Ground-state bootstrap of a double well coupled to two harmonic modes

On the whole of ℝ³, with ħ = 1, H = ½(p_x² + p_y² + p_z²) + V and
  V = 0.25(x² − 1)² + 2(y − x/2)² + z² + 0.25x²z².
Bound the ground energy E₀ on both sides.

Bounds, including derived ones, are rounded outwards (lower ones down, upper ones up). Widths and growth factors come from the printed numbers, and keep two significant digits.

Expanded, V = 0.25x⁴ + 0.25x²z² − 2xy + 2y² + z² + 0.25. The ground state is invariant under z → −z and (x, y) → (−x, −y). The partial derivatives of V are
  V_x = x³ + 0.5xz² − 2y
  V_y = −2x + 4y
  V_z = 0.5x²z + 2z
Stationarity, ⟨[H, O]⟩ = 0, gives
  O = xp_x: ⟨p_x²⟩ = ⟨x⁴⟩ + 0.5⟨x²z²⟩ − 2⟨xy⟩
  O = yp_y: ⟨p_y²⟩ = −2⟨xy⟩ + 4⟨y²⟩
  O = zp_z: ⟨p_z²⟩ = 0.5⟨x²z²⟩ + 2⟨z²⟩
  O = xp_y − yp_x: −⟨x³y⟩ − 0.5⟨xyz²⟩ − 2⟨x²⟩ + 4⟨xy⟩ + 2⟨y²⟩ = 0
So E₀ = ⟨ε⟩, with ε = 0.75x⁴ + 0.75x²z² − 4xy + 4y² + 2z² + 0.25.

Every state has ⟨O†O⟩ ≥ 0, and the ground state also has ⟨O†[H, O]⟩ ≥ 0, as O cannot lower its energy. For O = ∂_x + W, with a polynomial W, these are ⟨P⟩ ≥ 0 and ⟨N⟩ ≥ 0, where
  P = xV_x + W² − W_x, N = ½V_xx − 2WV_x + 0.5|∇W|², and likewise in the other variables.

From below:
  O = ∂_x + 0.7x − 0.8y: P₁ = x⁴ + 0.5x²z² + 0.49x² − 3.12xy + 0.64y² − 0.7
  O = ∂_y − 0.8x + 1.8y: P₂ = 0.64x² − 4.88xy + 7.24y² − 1.8
  O = ∂_z + 1.4z: P₃ = 0.5x²z² + 3.96z² − 1.4
  ε − 0.5P₁ − 0.5P₂ − 0.5P₃ = 0.25x⁴ + 0.25x²z² − 0.565x² + 0.06y² + 0.02z² + 2.2
This equals 1.87 + 0.06y² + 0.02z² + 0.25x²z² + vᵀGv, where the positive pivots of G's Gaussian elimination show that it is a sum of squares:
  v = (x², 1), G = [0.25, −0.2825; −0.2825, 0.33], pivots ≈ 0.25, 0.011
Hence E₀ ≥ 1.87.

Give weight 1 to x and z and weight 2 to y and each momentum. Both conditions, for all O up to a total weight, and stationarity, for products of two such O, form a semidefinite program in the moments. Its least and greatest ⟨H⟩ bound E₀, and its duals are checked exactly. The width between the bounds is relative to the zero-point energy, E₀ − min V ≈ 2.24.

constraints | free moments | lower | upper | width | seconds
⟨V⟩ with position moments only | 7 | 0 | none | — | 0.08
weight 2, without ⟨O†[H, O]⟩ ≥ 0 | 7 | 1.92 | none | — | 0.09
weight 2 (10 operators) | 7 | 1.92 | 2.51 | 0.26 | 0.1
weight 3 (22 operators) | 21 | 2.2370 | 2.300 | 0.028 | 0.2
weight 4 (49 operators) | 39 | 2.243600 | 2.24378 | 8.0×10⁻⁵ | 0.7
weight 5 (91 operators) | 84 | 2.24363351 | 2.24363442 | 4.1×10⁻⁷ | 4
weight 6 (168 operators) | 134 | 2.24363399 | 2.24363400 | 4.5×10⁻⁹ | 34

Trial states give E₀ ≤ 2.42 (Hartree product) and E₀ ≤ 2.24363401 (24 oscillator states a variable). The bootstrap's upper bound passes the first at weight 3.

With constraints left out at weight 4, each bound's distance from the opposite end of the best interval, [2.24363399, 2.24363400], grows by the factor in brackets:

restriction | lower | upper
no product of two momenta | 2.24340 (×6.9) | 2.2457 (×14)
no O above weight 2 mixes variables | 2.2393 (×130) | 2.279 (×240)
no O above weight 2 mixes three variables | 2.243600 (×1.0) | 2.24379 (×1.1)
⟨O†O⟩ only to weight 3 | 2.24337 (×7.8) | 2.2509 (×50)
no O of weight 4 acts on x | 2.2373 (×190) | 2.278 (×240)

The same constraints bound other means. The further columns are uncertified.

mean of | certified at weight 4 | a loose optimum at weight 2, without ⟨O†[H, O]⟩ ≥ 0 | Hartree product state
x² | [0.60171, 0.60263] | 1.16 | 0.43
y² | [0.34392, 0.34416] | 0.47 | 0.25
z² | [0.33106, 0.33111] | 0.35 | 0.34
xy | [0.21703, 0.21749] | 0.48 | 0 within 10⁻⁴
y²z² | [0.11216, 0.11224] | not fixed | 0.084
x²z² | [0.18875, 0.18907] | 0 within 10⁻⁴ | 0.15
x⁴ | [0.9097, 0.9109] | 1.34 | 0.51
p_x² | [0.57006, 0.57040] | 0.38 | 0.59

The covariance of x and y is in [0.21703, 0.21749], so they are correlated. The variance of x is at least 0.601, so the dipole sum rule makes its polarizability at least 4 × 0.601² ≥ 1.444. The harmonic approximation min V + ½Σω, with min V ≈ 0 and ω ≈ 1.20, 1.58, 2.36, gives 2.57, which is provably too high.